Quantum free energy of a sextic well with a negative quartic term at T = 2

With ħ and Boltzmann's constant 1, H = p²/2 + V on the whole line, and V = (1/4)x⁶ − (3/4)x⁴ + (1/2)x. Bound F = −T ln Z, where Z = tr e^(−H/T).

Bounds are rounded outwards (lower ones down, upper ones up), and the gaps between them come from the printed numbers, unless stated otherwise.

Take a Gaussian state centred at −1/5 with variances 3/5 in x and 2 in p. By Wick, ⟨x⁶⟩ ≈ 3.9025 and ⟨x⁴⟩ ≈ 1.2256, so ⟨H⟩ ≈ 1.0000 + 0.9756 − 0.9192 − 0.1000 ≈ 0.9564. The variances' product is (n + ½)² = 6/5, and that Bose occupation n gives the entropy S = (n + 1)ln(n + 1) − n ln n ≈ 1.0540. Any state has ⟨H⟩ − TS ≥ F (Gibbs–Bogoliubov), so F ≤ −1.1516.

Oscillator states |n⟩ of frequency 12/7 about −1/7 have ⟨H⟩ ≈ 0.12406n³ − 0.15766n² + 0.70885n + 0.25167, whose lowest values are 0.252, 0.927, 2.031, 4.309, 8.504. By Peierls's inequality their Boltzmann factors sum to at most Z, so all those with n ≤ 39 together give F ≤ −1.3900.

From below, V = (7/12)x² + (1/2)x − 245/108 + P with P = ((1/4)x² + 5/12)(x² − 7/3)² ≥ 0. Dropping P lowers every level, and leaves a harmonic well with floor −449/189 at −3/7 and ω² = 7/6. The floor plus T ln(2 sinh(ω/2T)), about −2.3757 − 1.2079, gives F ≥ −3.5836.

Golden–Thompson, tr e^(A+B) ≤ tr e^A e^B, puts F above its classical value: Z ≤ √(T/2π) ∫e^(−V/T). The first factor is 0.5642, and interval arithmetic puts the integral at most 4.75041, so F ≥ −1.9718. Keeping ω²(x + 1/3)²/2 with the kinetic energy, for ω = 4/3, Mehler's kernel gives Z ≤ √(ω/(2π sinh(ω/T))) ∫exp((κ(x + 1/3)² − V)/T) with κ = ω²/2 − Tω tanh(ω/2T) ≈ 0.03152. The first factor is 0.54397, and with κ unrounded the integral is at most 4.8427, so F ≥ −1.9373.

Jensen's inequality for paths about their centroid (Feynman–Hibbs) smears V with variance 1/(12T) = 1/24 into (1/4)x⁶ − (19/32)x⁴ − (43/256)x² + (1/2)x − 67/18432. The same formula then bounds Z from below, with an integral of at least 4.3387, so F ≤ −1.7904. Binding paths to their centroid with frequency ω = 3 (Feynman–Kleinert) cuts the variance to v = (T/ω²)(u coth u − 1) ≈ 0.04018342, where u = ω/2T, and adds T ln(sinh u/u) − ω²v/2 ≈ 0.0032795. The potential is then about 0.25x⁶ − 0.5993x⁴ − 0.1627x² + 0.5x − 0.0001103. Unrounded, it gives an integral of at least 4.345, so F ≤ −1.7933.

Another split, picked for its gap in a larger basis, is V = 6x² + (1/2)x − 20 + P with P = ((1/4)x² + 5/4)(x² − 4)². Now keep P, and let Π project on the harmonic well's lowest states. The levels of ΠHΠ bound F from above. Replacing P by the smaller PΠ(ΠPΠ)⁻¹ΠP (Bazley–Fox) bounds it from below, and changes only finitely many harmonic levels, so the rest sum exactly. Gaps are relative to the estimated mean energy above V's minimum, Δ ≈ 2.49.
states | F ≥ | F ≤ | gap/Δ | time
2 | −11.817 | 0.061 | 477% | <0.01 s
4 | −5.615 | −0.889 | 190% | <0.01 s
6 | −2.305 | −1.494 | 33% | <0.01 s
8 | −1.831 | −1.757 | 3.0% | <0.01 s
12 | −1.8038 | −1.7985 | 0.21% | <0.01 s
16 | −1.80254 | −1.80219 | 0.014% | <0.01 s
24 | −1.8024625 | −1.8024606 | 7.6×10⁻⁵% | <0.01 s
32 | −1.8024621 | −1.8024619 | 8.0×10⁻⁶% | <0.01 s
With 8 states the first levels lie in [−0.30, −0.27], [0.682, 0.691], [1.88, 2.04], [3.77, 3.87], [5.60, 6.75]. With the first split, 12 states would leave an unrounded gap of 4.7% of Δ. That split's harmonic bound beats the first row's lower bound.

These are the bounds on F over a range of temperatures, with each simple method's parameters chosen anew.
T | harmonic: F ≥ | classical: F ≥ | Mehler: F ≥ | 32 states | Gaussian: F ≤ | Peierls: F ≤ | Hibbs: F ≤ | Kleinert: F ≤
8 | −16.894 | −12.692 | −12.666 | [−12.606, −12.605] | −10.943 | −11.787 | −12.604 | −12.604
4 | −7.461 | −4.962 | −4.931 | [−4.845, −4.844] | −3.840 | −4.301 | −4.841 | −4.842
2 | −3.584 | −1.972 | −1.938 | [−1.803, −1.802] | −1.151 | −1.390 | −1.790 | −1.793
1 | −2.064 | −0.970 | −0.931 | [−0.700, −0.699] | −0.247 | −0.335 | −0.656 | −0.669
1/2 | −1.558 | −0.836 | −0.773 | [−0.364, −0.363] | −0.138 | −0.137 | −0.227 | −0.288